A one-dimensional cluster A₃BC with contact forces

The real line holds three bosons A of mass 1, one particle B of mass 1 and a fixed centre C. H = Σpᵢ²/2mᵢ + Σgᵢⱼδ(xᵢ − xⱼ) over ten pairs (ħ = 1), where g(AA) = −2, g(AB) = 1, g(AC) = −1 and g(BC) = −3. Is A₃BC stable, and where is the bottom E of its spectrum?

Decimal bounds, including those on the margin of stability, are rounded outwards (lower ones down, upper ones up). Percentages come from the printed bounds.

A pair of reduced mass μ has the cusp exp(−κ|x|), with κ = −μg: κ(AA) = 2 × 1/2 = 1, κ(AB) = −1 × 1/2 = −1/2, κ(AC) = 1 × 1 = 1 and κ(BC) = 3 × 1 = 3. So A₂ is bound at −½ × 1 × 2 = −1, AC is bound at −½ × 1 × 1 = −1/2 and BC is bound at −½ × 3 × 3 = −9/2.

Share each particle's kinetic energy equally among its attractive pairs (three for A, one for B), which then have reduced masses μ(AA) = 3/2, μ(AC) = 3 and μ(BC) = 1. Dropping the AB repulsion leaves E ≥ −Σμg²/2 = −18.

Barta: E is at least the least Hψ/ψ of any positive ψ. The product ψ of the ten cusps cancels every δ, and decays in each gap at the rate a = Σκ of the pairs spanning it. With vᵢ = −∂ᵢ ln ψ/mᵢ, the ten orderings up to reflection have
ordering | a | v | Hψ/ψ = −Σ½mv² | probability
AAABC | 5/2, 3, 3/2, 6 | −5/2, −1/2, 3/2, −9/2, 0 | −29/2 | 25/224
AAACB | 5/2, 3, 3/2, 3/2 | −5/2, −1/2, 3/2, 0, 3/2 | −11/2 | 25/56
AABAC | 5/2, 3, 13/2, 6 | −5/2, −1/2, −7/2, 1/2, 0 | −19/2 | 75/2912
AABCA | 5/2, 3, 13/2, 5/2 | −5/2, −1/2, −7/2, 0, 5/2 | −25/2 | 45/728
AACAB | 5/2, 3, 5, 3/2 | −5/2, −1/2, 0, 7/2, 3/2 | −21/2 | 15/112
AACBA | 5/2, 3, 5, 5/2 | −5/2, −1/2, 0, 5/2, 5/2 | −19/2 | 9/112
ABAAC | 5/2, 5, 13/2, 6 | −5/2, −5/2, −3/2, 1/2, 0 | −15/2 | 45/2912
ABACA | 5/2, 5, 13/2, 5/2 | −5/2, −5/2, −3/2, 0, 5/2 | −21/2 | 27/728
ACAAB | 5/2, 13/2, 5, 3/2 | −5/2, 0, 3/2, 7/2, 3/2 | −23/2 | 45/728
BAAAC | 3/2, 5, 13/2, 6 | −3/2, −7/2, −3/2, 1/2, 0 | −17/2 | 75/2912
The least value, in AAABC, proves E ≥ −29/2 = −14.5000. The probabilities go as 1/Πa, and averaging gives E ≤ −12661/1456 ≤ −8.6957.

The v need not be a gradient. Squaring ∂ᵢ + mᵢvᵢ proves E ≥ −max Σ½mv² whenever the separation speeds of two neighbours, before and after their exchange, add up to at least −2g: 4 for AA, −2 for AB, 2 for AC and 6 for BC. The centre C keeps v = 0. The optimum rounds to this, with v reversed and negated in mirror images.
ordering | v | Σ½mv²
AAABC | −2.32, −0.32, 1.68, −3.25, 0 | 9.43485
AAACB | −3.05, −1.05, 0.95, 0, 2.75 | 9.435
AABAC | −2.74, −0.74, −3.26, −0.33, 0 | 9.39585
AABCA | −2.32, −0.32, −3.25, 0, 1.67 | 9.4181
AACAB | −2.73, −0.73, 0, 2.95, 1.46 | 9.40995
AACBA | −2.47, −0.47, 0, 2.75, 2.24 | 9.45095
ABAAC | −3, −2.46, −1.94, 0.06, 0 | 9.4094
ABACA | −2.49, −2.46, −1.53, 0, 2.06 | 9.4181
ACAAB | −2.23, 0, 1.27, 3.27, 1.24 | 9.40815
BAAAC | −1.23, −3.77, −1.77, 0.23, 0 | 9.4558
In AAACB, for instance, AA has 2 × 2 = 4, AC has −0.95 + 2.95 = 2 with AACAB and CB has 2.75 + 3.25 = 6 with AAABC. Hence E ≥ −9.4558.

For an upper bound, let the rate in a gap depend freely on the two groups that it separates: a = 2.5 for A–A₂BC, 2.1 for B–A₃C, 6 for C–A₃B, 3.3 for A₂–ABC, 5.1 for AB–A₂C, 6.5 for AC–A₂B and 2.3 for BC–A₃.
ordering | probability | v | Σ½mv² | contacts Σga
AAABC | 0.1095 | −2.5, −0.8, 1, −3.7, 0 | 10.79 | −5 − 6.6 + 2.3 − 18 = −27.3
AAACB | 0.3127 | −2.5, −0.8, 1, 0, 2.1 | 6.150 | −5 − 6.6 − 2.3 − 6.3 = −20.2
AABAC | 0.0387 | −2.5, −0.8, −3.2, 0.5, 0 | 8.690 | −5 + 3.3 + 6.5 − 6 = −1.2
AABCA | 0.0930 | −2.5, −0.8, −3.2, 0, 2.5 | 11.69 | −5 + 3.3 − 19.5 − 2.5 = −23.7
AACAB | 0.1410 | −2.5, −0.8, 0, 3, 2.1 | 10.15 | −5 − 3.3 − 5.1 + 2.1 = −11.3
AACBA | 0.1185 | −2.5, −0.8, 0, 2.6, 2.5 | 9.950 | −5 − 3.3 − 15.3 + 2.5 = −21.1
ABAAC | 0.0251 | −2.5, −2.6, −1.4, 0.5, 0 | 7.610 | 2.5 + 5.1 − 13 − 6 = −11.4
ABACA | 0.0601 | −2.5, −2.6, −1.4, 0, 2.5 | 10.61 | 2.5 + 5.1 − 6.5 − 2.5 = −1.4
ACAAB | 0.0716 | −2.5, 0, 1.4, 3, 2.1 | 10.81 | −2.5 − 6.5 − 10.2 + 2.1 = −17.1
BAAAC | 0.0298 | −2.1, −3, −1.4, 0.5, 0 | 7.810 | 2.1 − 10.2 − 13 − 6 = −27.1
The unrounded entries give E ≤ −9.0771, and sums of 3, 8 and 24 such functions, with identical particles told apart and then symmetrized, give −9.1293, −9.1872 and −9.2183 (3.4 s).

Against E ≤ −9.2183, relative gaps are 95% for shared kinetic energy, 57% for Barta and 2.3% for the unrounded v, whose bound is −9.4268 (40 ms). Dropping the AB repulsion lowers that to −12.354. Uncertified, the optimum's multipliers (and the trial state) give probability 0.241 (0.271) to AAACB, 0.171 (0.150) to AACAB and 0.112 (0.126) to AACBA, the trial state's three likeliest orderings, while ⟨δ⟩ is 1.50 (1.47) for AA, 0.60 (0.74) for AB, 1.44 (1.46) for AC and 2.44 (2.49) for BC.

The same bound on the fragments gives thresholds of −17/2 for BC + A₃, at least −7.8667 for B + A₃C, at least −5.7567 for A + A₂BC, at least −5.5343 for A₂ + ABC, at least −4.0001 for C + A₃B, at least −2.7778 for AB + A₂C and at least −1.5001 for AC + A₂B. So A₃BC is stable, by at least 0.7183 and at most 0.9268, against BC + A₃.